Bounds on the magnetization curve of the spin-3/2 Heisenberg antiferromagnet on the triangle-decorated triangular lattice, J = (1, 1/3)

Spins 3/2 sit on the infinite triangular lattice with an extra site joined to both ends of every bond. Its 2D cell has four sites (A, B1 to B3), and A(1,0) is A shifted by (1,0) cells. Each cell's nine bonds form two symmetry classes:
class 1, J₁ = 1: A–A(1,0), A–A(0,1), A–A(1,−1) (original bonds, making a connected net)
class 2, J₂ = 1/3: A–B1, A–B1(1,−1), A–B2, A–B2(0,1), A–B3, A–B3(−1,0) (making a connected net)
H = Σ J Sᵢ·Sⱼ − h Σ Sᶻᵢ counts each bond once, with ħ = 1. Bound the ground-state energy per site e at every h ≥ 0, and the field h* at which all spins become polarized.

Decimal bounds and ranges are rounded outwards (lower ends down, upper ends up). Gaps and the trial energy's size come from the rounded bounds.

Let c₁, c₂ be the mean of ⟨S·S⟩ over each class, and m that of ⟨Sᶻ⟩, which by site letter is m = (1/4)m(A) + (3/4)m(B). Then e = (3/4)c₁ + (1/2)c₂ − hm. A piece with total spin T has Tᶻ ≤ T, so any rising line under its levels, plotted against T, is an operator inequality in Tᶻ. Averaged over the piece's symmetry copies, it holds for these means in any state. S₁, S₂, … are a piece's spins as listed, and a sum of spins shares its letter with its quantum number.

The bond A–A(1,0) has levels −15/4, −11/4, −3/4, 9/4 at T = 0, 1, 2, 3, so c₁ ≥ max[−15/4, 2m(A) − 15/4, 4m(A) − 19/4, 6m(A) − 27/4].
The bond A–B1 likewise gives c₂ ≥ max[−15/4, m(A) + m(B) − 15/4, 2m(A) + 2m(B) − 19/4, 3m(A) + 3m(B) − 27/4].
(a) On the triangle {A, A(1,0), A(0,1)}, T = S₁+S₂+S₃ gives S₁·S₂ + S₁·S₃ + S₂·S₃ = (1/2)T(T+1) − 45/8. Its lowest level for each T is −21/4, −15/4, −5/4, 9/4, 27/4 at T = 1/2, 3/2, 5/2, 7/2, 9/2, and Tᶻ averages to 3m(A). So
  3c₁ ≥ max[−21/4, (9/2)m(A) − 6, (15/2)m(A) − 15/2, (21/2)m(A) − 10, (27/2)m(A) − 27/2].
(b) On the six-arm star {A, B1, B2, B3, B2(0,1), B3(−1,0), B1(1,−1)}, K = S₂+…+S₇ and T = S₁+K give S₁·K = (1/2)T(T+1) − (1/2)K(K+1) − 15/8. Its lowest level for each T is −9/2, −6, −15/2, −9, −21/2, −12, −27/2, −15, −13/2, 3, 27/2 at T = 1/2, 3/2, 5/2, 7/2, 9/2, 11/2, 13/2, 15/2, 17/2, 19/2, 21/2, and Tᶻ averages to m(A) + 6m(B). So
  6c₂ ≥ max[−15, (17/2)m(A) + 51m(B) − 315/4, (19/2)m(A) + 57m(B) − 349/4, (21/2)m(A) + 63m(B) − 387/4].
(c) The triangle {A, B3, A(1,0)} has the levels of (a), and Tᶻ averages to 2m(A) + m(B). So
  c₁ + 2c₂ ≥ max[−21/4, 3m(A) + (3/2)m(B) − 6, 5m(A) + (5/2)m(B) − 15/2, 7m(A) + (7/2)m(B) − 10, 9m(A) + (9/2)m(B) − 27/2].

Minimizing e under these, with c₁ ≤ 9/4, c₂ ≤ 9/4, |m(A)| ≤ 3/2 and |m(B)| ≤ 3/2, gives a broken line:
h | optimal c₁, c₂ | optimal m(A), m(B) | e ≥
0 to 187/64 | −7/4, −7/4 | −171/374, 529/374 | −35/16 − (177/187)h
187/64 to 209/68 | −7/4, −13/12 | −1/66, 281/198 | −89/48 − (35/33)h
209/68 to 95/24 | −7/4, −1 | 17/418, 593/418 | −29/16 − (449/418)h
95/24 to 19/3 | −7/4, −793/1188 | 1/6, 851/594 | −7823/4752 − (221/198)h
19/3 to 23/3 | −7/4, −1/36 | 1/6, 3/2 | −191/144 − (7/6)h
23/3 to 11 | −5/4, 1/2 | 1/2, 3/2 | −11/16 − (5/4)h
11 to 14 | −5/12, 13/12 | 5/6, 3/2 | 11/48 − (4/3)h
14 to 17 | 3/4, 5/3 | 7/6, 3/2 | 67/48 − (17/12)h
above 17 | 9/4, 9/4 | 3/2, 3/2 | 45/16 − (3/2)h
As e is concave in h, and its slope is at least −3/2, only the corners need proof, each by a positive combination of the inequalities. For example:
  h = 0: e = (1/2)c₁ + (1/4)(c₁ + 2c₂) ≥ −7/8 − 21/16 = −35/16
  h = 19/3: e = (2/9)c₁ + (19/72)(2c₁ − 3m(A)) + (1/24)(12c₂ − 19m(A) − 114m(B)) ≥ −7/18 − 19/18 − 349/48 = −1255/144
  h = 17: e = (15/2)(−m(B)) + (3/8)(2c₁ − 9m(A)) + (1/8)(4c₂ − 7m(A) − 42m(B)) ≥ −45/4 − 27/8 − 129/16 = −363/16

Trial states give upper bounds. In the cone state the spins have azimuth 0° at A, 120° at B1, 120° at B2, 120° at B3, advancing by 240° and 120° per cell along the axes, and one polar angle θ. So e ≤ −(45/32) sin²θ + (45/16) cos²θ − (3/2)h cos θ, which is least at cos θ = (8/45)h, up to 1.
State 1 has all spins up: c₁ = 9/4, c₂ = 9/4 and m = 3/2, so e ≤ 45/16 − (3/2)h.

The pieces are added one at a time below. Gaps are relative to 1.406, the size of the trial energy at h = 0. The last column is what the inequalities allow once e is at most the trial energy, before that is rounded.
h | e ≥ from bonds | with (a) | with (b) | with (c) | e ≤ | gap | m over its saturated value
0 | −4.688 | −3.188 | −2.563 | −2.188 | −1.406 (cone) | 56% | ≤ 0.77
2.5 | −6.688 | −5.188 | −4.860 | −4.554 | −2.239 (cone) | 165% | 0.01 to 0.94
5 | −9.313 | −7.855 | −7.314 | −7.228 | −4.739 (cone) | 177% | 0.34 to 1.00
7.5 | −12.125 | −10.771 | −10.077 | −10.077 | −8.437 (state 1) | 117% | 0.55 to 1.00
10 | −14.938 | −13.813 | −13.188 | −13.188 | −12.187 (state 1) | 71% | 0.68 to 1.00
12.5 | −18.063 | −16.938 | −16.438 | −16.438 | −15.937 (state 1) | 36% | 0.78 to 1.00
15 | −21.188 | −20.188 | −19.855 | −19.855 | −19.687 (state 1) | 12% | 0.87 to 1.00

Above h = 17 the lower bound equals the polarized state's energy, so h* ≤ 17. The cone is lower than that state up to h = 45/8. Small tilts εu, with u = 9, 0, −1, 0 on A, B1, B2, B3 and reversed with each step along the first axis, do better. As Σ(uᵢ − uⱼ)² is 648 and 524 by class, they change a cell's energy by ε²/2 times hΣSᵢuᵢ² − ΣJSᵢSⱼ(uᵢ − uⱼ)² = 123h − 1851, which is negative for h < 617/41. So 15.048 ≤ h* ≤ 17.000.